An acceptor in a spherical valence band under uniaxial strain

The Luttinger parameters are γ₁ = 1 and γ₂ = γ₃ = 0.3. With spin-3/2 matrices J, in effective atomic units, H = 0.875p² − 0.3(p·J)² − 0.25J_z² − 1/r. Enclose E, the lowest level with F_z = L_z + J_z = 3/2 and odd parity, in the 3D continuum.

Bounds are rounded outwards (lower ones down, upper ones up), and each ε up to which W ≥ 0 is proved is rounded down. Gaps and percentages come from the printed numbers.

The bands' inverse masses are 0.4 and 1.6. At p = 0 the states J_z = 3/2, 1/2, −1/2, −3/2 have energies −0.5625, −0.0625, −0.0625 and −0.5625, so the lowest edge is E₀ = −0.5625. The kinetic energy is ½p·Gp for a 12×12 matrix G, whose symmetric choice has eigenvalues −0.2 (×4), 1.3 (×6) and 2.5 (×2). The momenta commute, so 0.6iε_abc J_c can be added to G_ab for free, which makes them 0.4 (×10) and 4 (×2).

The kinetic energy is at least 0.2p², and the sector's lowest Coulomb level has n = 2, so E ≥ −1/(2·0.4·2²) − 0.5625 ≥ −0.8750. From above, the trial function r e^(−λr) with nℓ, m, spin = 2p, 0, 3/2 has ⟨H⟩ = 0.38λ² − 0.5λ − 0.5625, and λ = 0.66 gives E ≤ −0.7269.

To prove E ≥ ε, show that H − ε has no negative eigenvalue. For a share t of the kinetic energy, write H − ε = [t(p² + λ²)/2 − 1/r] + W. The bracket is diagonal in the Sturmians, which are Coulomb functions with the common exponent λ and ⟨1/r⟩ = 1. Its entries are tλn − 1, with n = radial nodes + ℓ + 1, so only the first few are negative. W is a sum of squares ‖Xψ‖². Projecting each Xψ on a few Sturmians can only lower it, and leaves a finite matrix (Bazley–Fox).

Now every square is projected on n ≤ N + 1 and ℓ ≤ max ℓ + 1. The upper bound is Rayleigh–Ritz's on n ≤ N, with its own λ, and both are checked in interval arithmetic.
N | max ℓ | functions | λ | t | lower | upper | gap/binding | seconds, given λ
2 | 1 | 2 | 1.1 | 0.39 | −0.810 | −0.736 | 0.33 | 0.2
3 | 2 | 4 | 1.1 | 0.37 | −0.7903 | −0.742 | 0.22 | 0.2
4 | 3 | 10 | 1.1 | 0.36 | −0.7854 | −0.7796 | 0.026 | 0.2
6 | 5 | 26 | 1.1 | 0.36 | −0.78392 | −0.78316 | 0.0034 | 0.2
8 | 6 | 46 | 1.1 | 0.36 | −0.783737 | −0.783610 | 5.7e-4 | 0.2
11 | 7 | 92 | 1.5 | 0.19 | −0.783683 | −0.7836594 | 1.1e-4 | 0.2
15 | 8 | 148 | 2 | 0.11 | −0.7836668 | −0.78366422 | 1.2e-5 | 0.3
21 | 9 | 280 | 2.5 | 0.07 | −0.78366520 | −0.78366498 | 9.9e-7 | 0.6
The binding energy obeys 0.22116498 ≤ E₀ − E ≤ 0.22116520, and relative gaps use its lower end. The earlier lower bound falls short of the best upper one by 41% (heaviest mass).

At N = 15 and ε = −0.7836668, W = ½p·(G − 0.11)p + diag(0.0011668, 0.5011668, 0.5011668, 0.0011668).

Keeping only the lowest angular momenta, at N = 15 and the same λ, with t searched afresh:
max ℓ | its weight in ψ at N = 21 (uncertified) | lower | upper
1 | 0.9311 | −0.823 | −0.742
3 | 0.0678 | −0.78429 | −0.78290
5 | 0.0011 | −0.7836731 | −0.783655

At N = 15 and λ = 2, a small t leaves more Sturmians with tλn < 1, and a large t makes W ≥ 0 fail sooner:
t | 1/(tλ) | W ≥ 0 is proved up to ε = | lower
0.01 | 50.0 | −0.5825 | none found
0.03 | 16.7 | −0.6225 | none found
0.06 | 8.33 | −0.6825 | −0.7836675
0.11 | 4.55 | −0.7825 | −0.7836668
0.22 | 2.27 | −1.0025 | −1.003

The best Ritz function's moments (uncertified), with the first trial's in brackets, are ⟨1/r⟩ ≈ 0.488 (0.330), ⟨r⟩ ≈ 2.65 (3.79), ⟨p²⟩ ≈ 1.05 (0.436), ⟨J_z⟩ ≈ 1.45 (1.50) and ⟨J_z²⟩ ≈ 2.16 (2.25).

Other levels, bounded the same way:
sector | level | lower | upper | level − E ≥ | ≤
F_z = 3/2, even | 1 | −1.26521 | −1.26513 | −0.48155 | −0.48146
F_z = 1/2, even | 1 | −0.90435 | −0.90407 | −0.12069 | −0.12040
F_z = 1/2, odd | 1 | −0.70928 | −0.70927 | 0.07438 | 0.07440

The sector's lowest level of H + gJ_z² is concave in g, and its slope is the mean ⟨J_z²⟩. So the chords between lower bounds at ±g and E ≤ −0.78366498 enclose that mean.
g | lower at g | lower at −g | mean ≥ | ≤
0.07 | −0.63402845 | −0.93569654 | 2.137 | 2.172
0.007 | −0.76857120 | −0.79878229 | 2.1562 | 2.1597
0.0008 | −0.78193898 | −0.78539173 | 2.15750 | 2.15844